CO₆⁵³⁺ as a centred hexagon: a lower bound from the local energy, built term by term

An electron moves around these fixed nuclei, with positions (x, y, z) in bohr:
  1: charge 6 at (0, 0, 0)
  2: charge 8 at (0.32, 0, 0)
  3: charge 8 at (0.16, 0.277, 0)
  4: charge 8 at (−0.16, 0.277, 0)
  5: charge 8 at (−0.32, 0, 0)
  6: charge 8 at (−0.16, −0.277, 0)
  7: charge 8 at (0.16, −0.277, 0)
E is the ground-state energy. In atomic units, without the constant repulsion between the nuclei, H = −∇²/2 + V, where V is the sum over the nuclei of −(charge)/(distance from the nucleus). Write Δ for ∇².
A variational calculation with many Gaussians gives E ≈ −169.56 (computed). The task is to prove a lower bound without a basis set.

Terms that are alike share a coefficient, and are written as sums:
  Σ is over all the nuclei
  Σ_A is over nucleus 1
  Σ_B is over nuclei 2, 3, 4, 5, 6 and 7
  Σ_K is over the pairs (1, 2), (1, 3), (1, 4), (1, 5), (1, 6) and (1, 7), 0.32 apart
  Σ_L is over the pairs (2, 3), (2, 7), (3, 4), (4, 5), (5, 6) and (6, 7), 0.32 apart
  Σ_T is over the triples (1, 2, 3), (1, 2, 7), (1, 3, 4), (1, 4, 5), (1, 5, 6) and (1, 6, 7)
Inside a sum, a, b and d are the electron's distances from the first, second and third nucleus. So |∇a| = 1 and Δa = 2/a, and c = ∇a·∇b is the cosine of the angle between the directions to the two nuclei. Also r² = x² + y² + z².

The local energy of φ = exp(−S) is
  W = Hφ/φ = V + ΔS/2 − |∇S|²/2.
For any state ψ, integration by parts gives ⟨ψ|H − W|ψ⟩ = ∫|∇ψ − ψ∇φ/φ|²/2 ≥ 0, so E ≥ inf W (Barta's inequality). Here S must be finite inside the region. It may have cusps, but no kink across a surface, which would add a delta function to W. W is concave in the coefficients of S, so optimizing them is a convex problem with one constraint for each configuration, and only a few constraints are active. Adding a multiple of f to S changes W at the rate Δf/2 − ∇S·∇f. It can raise the best bound by at most its coefficient times the sum of these rates, weighted by the active constraints' Lagrange multipliers. Limits are for ε → 0⁺. Where W diverges, the constraint is that its leading coefficient is not negative, and the rates are those of that coefficient. The rates use the printed coefficients. Multipliers and optimized values are only computed. The multipliers add up to 1, apart from those where W diverges, and negligible ones are left out. “Proved” means that W ≥ the bound was verified for all configurations by interval arithmetic on boxes, with 1/r as a coordinate far away, and with each pole bounded through its coefficient. Proved bounds are rounded down, and the gaps and their percentages come from the bounds and E as printed.

Start with S = α Σ_A(a) + β Σ_B(a), a product of orbitals on all the nuclei. W's poles at the nuclei must not be negative, so α ≥ 6 and β ≥ 8. But far away all the ∇a are parallel, so |∇S|² tends to at least 2916, and the best bound is only −1458. S needs each cusp only near its own nucleus.

Each new term comes from a scan of simple ones, with additive constants sized from the variational calculation. Every candidate in turn is added, with all the coefficients roughly optimized, and one is picked by how close its bound comes to the computed E, with a penalty for a long formula. The other candidates shown are sampled afterwards, favouring those that gain, but leaving out any that beat it or nearly tie. Pairs of the candidates shown are tried too, though some may be skipped. A pair is kept only if it looks clearly better than those tried that include the term picked and have no tiny coefficient. The search also tries dropping a term that it added earlier, or changing any additive constant in it. These tries are reported only when they are adopted.

Round 1. About 150 candidates are tried for a term γf, including these:
  f = ln(5 Σ_A(exp(−6a)) + Σ_B(exp(−6a))).
  f = Σ_T(ln(a² + b² + d²)).
  f = Σ_L(ln(0.1 + (a − b)²)), Δf = Σ_L(4(a − b)/(a(0.1 + (a − b)²)) − 4(a − b)/(b(0.1 + (a − b)²)) + 4(1 − c)/(0.1 + (a − b)²) + 8(a − b)²(c − 1)/(0.1 + (a − b)²)²).
  f = Σ_K(ab/(0.2 + a + b)), Δf = Σ_K(2a/(b(0.2 + a + b)) + 2b/(a(0.2 + a + b)) + 2c/(0.2 + a + b) − 2a(2 + c)/(0.2 + a + b)² − 2b(2 + c)/(0.2 + a + b)² + 4ab(1 + c)/(0.2 + a + b)³).
  f = Σ_K(a/(0.2 + b)), Δf = Σ_K(2/(a(0.2 + b)) − 2a/(b(0.2 + b)²) − 2c/(0.2 + b)² + 2a/(0.2 + b)³).
With all the coefficients optimized again:
  f | best γ | bound
  ln(5 Σ_A(exp(−6a)) + Σ_B(exp(−6a))) | −2.8 | −173
  Σ_T(ln(a² + b² + d²)) | no gain (meaning under about 1% of what is left to gain)
  Σ_L(ln(0.1 + (a − b)²)) | −0.99 | −209
  Σ_K(ab/(0.2 + a + b)) | 11 | −195
  Σ_K(a/(0.2 + b)) | −1.7 | −198
Keep ln(5 Σ_A(exp(−6a)) + Σ_B(exp(−6a))), so that S = α Σ_A(a) + β Σ_B(a) + γ ln(5 Σ_A(exp(−6a)) + Σ_B(exp(−6a))).
With γ = −2.8, β = 1.2 and α = −8.28, E ≥ −173.5 is proved, which leaves a gap of 3.9 to the computed E.
At the optimum, the active constraints are:
  (1) (0.135, 0.234, 0.088), 0.10 from nucleus 3: multiplier 1
  (2) (ε, 0, 0), on nucleus 1: εW → α − 5.1γ − 6 (to three digits), multiplier 1.3

Round 2. About 120 candidates are tried for a term δf, including these:
  f = 1/Σ(a), for which, with m for the sum, ∇m = Σ((1)∇a), Δm = Σ(2/a) and Δf = 2|∇m|²/m³ − Δm/m².
  f = Σ_L((a − b)⁴), Δf = Σ_L(8(a − b)³/a − 8(a − b)³/b + 24(1 − c)(a − b)²).
  f = Σ_K(ln(0.03 + ab)), Δf = Σ_K(2a/(b(0.03 + ab)) + 2b/(a(0.03 + ab)) + 2c/(0.03 + ab) − a²/(0.03 + ab)² − b²/(0.03 + ab)² − 2abc/(0.03 + ab)²).
  f = Σ_T(abd/(a + b + d)³).
  f = ln(0.1 Σ_A(exp(−15a)) + Σ_B(exp(−15a))).
With all the coefficients optimized again:
  f | rates at (1), (2) | weighted sum | best δ | bound
  1/Σ(a) | 1.3, −0.27 | 0.95 | 0.40 | −173.1
  Σ_L((a − b)⁴) | 0.72, 0 | 0.72 | 5.2 | −170.9
  Σ_K(ln(0.03 + ab)) | −47, 64 | 36 | 0.027 | −172.7
  Σ_T(abd/(a + b + d)³) | −0.73, 2.3 | 2.3 | 0.47 | −172.5
  ln(0.1 Σ_A(exp(−15a)) + Σ_B(exp(−15a))) | −47, −10 | −60 | −0.039 | −171.5
Keep Σ_L((a − b)⁴), so that S = α Σ_A(a) + β Σ_B(a) + γ ln(5 Σ_A(exp(−6a)) + Σ_B(exp(−6a))) + δ Σ_L((a − b)⁴).
With δ = 5, γ = −2.88, β = 1.19 and α = −8.69, E ≥ −170.89 is proved, which leaves a gap of 1.3.
At the optimum, the active constraints are:
  (1) (0, 0.17, 0.02), 0.17 from nucleus 1: multiplier 0.75
  (2) (0.21, 0.36, 0), 0.097 from nucleus 3: multiplier 0.19
  (3) (0, 0, 0.15), 0.15 from nucleus 1: multiplier 0.06
  (4) (ε, 0, 0), on nucleus 1: εW → α − 5.1γ − 6 (to three digits), multiplier 0.91
  (5) (0.16 + ε, 0.277, 0), on nucleus 3: εW → β − 2.83γ − 0.262δ − 8 (to three digits), multiplier 0.15

Round 3. About 120 candidates are tried for a term ηf, including these:
  f = Σ_K((a − b)²), Δf = Σ_K(12 − 4a/b − 4b/a − 4c).
  f = ln(1.5 Σ_A(exp(−15a)) + Σ_B(exp(−15a))).
  f = Σ_B(a²/(0.5 + a)), Δf = Σ_B(6/(0.5 + a) − 6a/(0.5 + a)² + 2a²/(0.5 + a)³).
  f = Σ_K(ln(0.1 + (a − b)²)), Δf = Σ_K(4(a − b)/(a(0.1 + (a − b)²)) − 4(a − b)/(b(0.1 + (a − b)²)) + 4(1 − c)/(0.1 + (a − b)²) + 8(a − b)²(c − 1)/(0.1 + (a − b)²)²).
One more from the sample is left out, because its weighted sum of rates is unreliable.
With all the coefficients optimized again:
  f | rates at (1), (2), (3), (4), (5) | weighted sum | best η | bound
  Σ_K((a − b)²) | 4.1, −4.3, 10, −3.8, −0.64 | −0.70 | −0.095 | −170.84
  ln(1.5 Σ_A(exp(−15a)) + Σ_B(exp(−15a))) | 40, 54, 52, −15, −15 | 27 | 0.010 | −170.62
  Σ_B(a²/(0.5 + a)) | 8.4, −35, −1.5, 0, 0 | −0.44 | no gain
  Σ_K(ln(0.1 + (a − b)²)) | 46, −19, 44, −19, −3.2 | 16 | 0.041 | −170.48
Keep Σ_K(ln(0.1 + (a − b)²)), so that S = α Σ_A(a) + β Σ_B(a) + γ ln(5 Σ_A(exp(−6a)) + Σ_B(exp(−6a))) + δ Σ_L((a − b)⁴) + η Σ_K(ln(0.1 + (a − b)²)).
With η = 0.04, δ = 5, γ = −2.98, β = 1.02 and α = −8.44, E ≥ −170.51 is proved, which leaves a gap of 0.95.
At the optimum, the active constraints are:
  (1) (0, 0.2, 0), 0.18 from nuclei 3 and 4: multiplier 0.52
  (2) (0, 0, 0.116), 0.12 from nucleus 1: multiplier 0.22
  (3) (0.25, 0.31, 0), 0.096 from nucleus 3: multiplier 0.14
  (4) (0.13, 0.23, 0.1), 0.11 from nucleus 3: multiplier 0.12
  (5) (ε, 0, 0), on nucleus 1: εW → α − 5.1γ − 19η − 6 (to three digits), multiplier 1.1

Round 4. About 100 candidates are tried for a term ζf, including these:
  f = Σ_A(ln(0.01 + a²)), Δf = Σ_A(6/(0.01 + a²) − 4a²/(0.01 + a²)²).
  f = Σ_K(b/(0.05 + a)), Δf = Σ_K(2/(b(0.05 + a)) − 2b/(a(0.05 + a)²) − 2c/(0.05 + a)² + 2b/(0.05 + a)³).
  f = z²/√(0.1 + r²), Δf = −7z²/((0.1 + r²)√(0.1 + r²)) + 3r²z²/((0.1 + r²)²√(0.1 + r²)) + 2/√(0.1 + r²).
  f = Σ_A(1/(0.01 + a²)), Δf = Σ_A(8a²/(0.01 + a²)³ − 6/(0.01 + a²)²).
  f = ln(Σ(1/(0.1 + a)⁴)), for which, with m for the sum, ∇m = Σ((−4/(0.1 + a)⁵)∇a), Δm = Σ(20/(0.1 + a)⁶ − 8/(a(0.1 + a)⁵)) and Δf = Δm/m − |∇m|²/m².
  f = ln(Σ(1/(0.3 + a)⁴)), for which, with m for the sum, ∇m = Σ((−4/(0.3 + a)⁵)∇a), Δm = Σ(20/(0.3 + a)⁶ − 8/(a(0.3 + a)⁵)) and Δf = Δm/m − |∇m|²/m².
  f = Σ_B(1/(0.01 + a²)), Δf = Σ_B(8a²/(0.01 + a²)³ − 6/(0.01 + a²)²).
With all the coefficients optimized again:
  f | rates at (1), (2), (3), (4), (5) | weighted sum | best ζ | bound
  Σ_A(ln(0.01 + a²)) | −4.4, −2.6, −51, −23, 0 | −13 | −0.0058 | −170.43
  Σ_K(b/(0.05 + a)) | 120, 350, 50, 70, −770 | −690 | −0.00012 | −170.43
  z²/√(0.1 + r²) | 2.7, −3.5, 2.0, −1.3, 0 | 0.76 | no gain
  Σ_A(1/(0.01 + a²)) | 730, 2200, 370, 480, 0 | 970 | 0.000088 | −170.40
  ln(Σ(1/(0.1 + a)⁴)) | 43, 61, 98, 21, −39 | 9.1 | no gain
  ln(Σ(1/(0.3 + a)⁴)) | 1.6, 22, 41, 11, −10 | 1.7 | no gain
  Σ_B(1/(0.01 + a²)) | −340, 980, 4200, 1300, 0 | 780 | 0.00010 | −170.42
Keep Σ_A(1/(0.01 + a²)), so that S = α Σ_A(a) + β Σ_B(a) + γ ln(5 Σ_A(exp(−6a)) + Σ_B(exp(−6a))) + δ Σ_L((a − b)⁴) + η Σ_K(ln(0.1 + (a − b)²)) + ζ Σ_A(1/(0.01 + a²)).
With ζ = 0.00009, η = 0.04, δ = 5, γ = −3, β = 1.026 and α = −8.546, E ≥ −170.41 is proved, which leaves a gap of 0.85.
At the optimum, the active constraints are:
  (1) (0, 0.2, 0.02), 0.18 from nuclei 3 and 4: multiplier 0.63
  (2) (0.26, 0.32, 0), 0.11 from nucleus 3: multiplier 0.15
  (3) (0.15, 0.26, 0.11), 0.11 from nucleus 3: multiplier 0.09
  (4) (0, 0, 0.11), 0.11 from nucleus 1: multiplier 0.08
  (5) (0, 0, 0.04), 0.040 from nucleus 1: multiplier 0.05
  (6) (ε, 0, 0), on nucleus 1: εW → α − 5.1γ − 19η − 6 (to three digits), multiplier 0.42

Round 5. About 100 candidates are tried for a term κf, including these:
  f = Σ_B(1/(0.01 + a²)).
  f = z²/(0.1 + r²), Δf = 2/(0.1 + r²) − 14z²/(0.1 + r²)² + 8r²z²/(0.1 + r²)³.
  f = 1/Σ(1/(0.1 + a)), for which, with m for the sum, ∇m = Σ((−1/(0.1 + a)²)∇a), Δm = Σ(2/(0.1 + a)³ − 2/(a(0.1 + a)²)) and Δf = 2|∇m|²/m³ − Δm/m².
  f = z²/(0.1 + r²)², Δf = 2/(0.1 + r²)² − 28z²/(0.1 + r²)³ + 24r²z²/(0.1 + r²)⁴.
  f = z²/(0.01 + r²)², Δf = 2/(0.01 + r²)² − 28z²/(0.01 + r²)³ + 24r²z²/(0.01 + r²)⁴.
  f = ln(Σ(1/(0.2 + a²))), for which, with m for the sum, ∇m = Σ((−2a/(0.2 + a²)²)∇a), Δm = Σ(8a²/(0.2 + a²)³ − 6/(0.2 + a²)²) and Δf = Δm/m − |∇m|²/m².
With all the coefficients optimized again:
  f | rates at (1), (2), (3), (4), (5), (6) | weighted sum | best κ | bound
  Σ_B(1/(0.01 + a²)) | −250, 4800, 2500, 950, 550, 0 | 890 | 0.00020 | −170.27
  z²/(0.1 + r²) | 6.7, 3.7, −4.4, −12, 3.6, 0 | 3.6 | 0.013 | −170.37
  1/Σ(1/(0.1 + a)) | 0.118, −1.21, −0.514, −0.258, 1.56, 0.170 | −0.025 | no gain
  z²/(0.1 + r²)² | 47, 14, −19, −140, 26, 0 | 20 | 0.00085 | −170.39
  z²/(0.01 + r²)² | 370, 31, −14, −5900, −8100, 0 | −640 | no gain
  ln(Σ(1/(0.2 + a²))) | −4.1, 13, 4.7, −0.62, −5.4, 0 | −0.53 | −0.13 | −170.34
Keep Σ_B(1/(0.01 + a²)), so that S = α Σ_A(a) + β Σ_B(a) + γ ln(5 Σ_A(exp(−6a)) + Σ_B(exp(−6a))) + δ Σ_L((a − b)⁴) + η Σ_K(ln(0.1 + (a − b)²)) + ζ Σ_A(1/(0.01 + a²)) + κ Σ_B(1/(0.01 + a²)).
With κ = 0.0002, ζ = 0.00013, η = 0.03, δ = 5, γ = −2.99, β = 1.086 and α = −8.672, E ≥ −170.29 is proved, which leaves a gap of 0.73.

In all, S = −8.672 Σ_A(a) + 1.086 Σ_B(a) − 2.99 ln(5 Σ_A(exp(−6a)) + Σ_B(exp(−6a))) + 5 Σ_L((a − b)⁴) + 0.03 Σ_K(ln(0.1 + (a − b)²)) + 0.00013 Σ_A(1/(0.01 + a²)) + 0.0002 Σ_B(1/(0.01 + a²))
gives E ≥ −170.29. The gap is 0.43% of the binding energy, −E.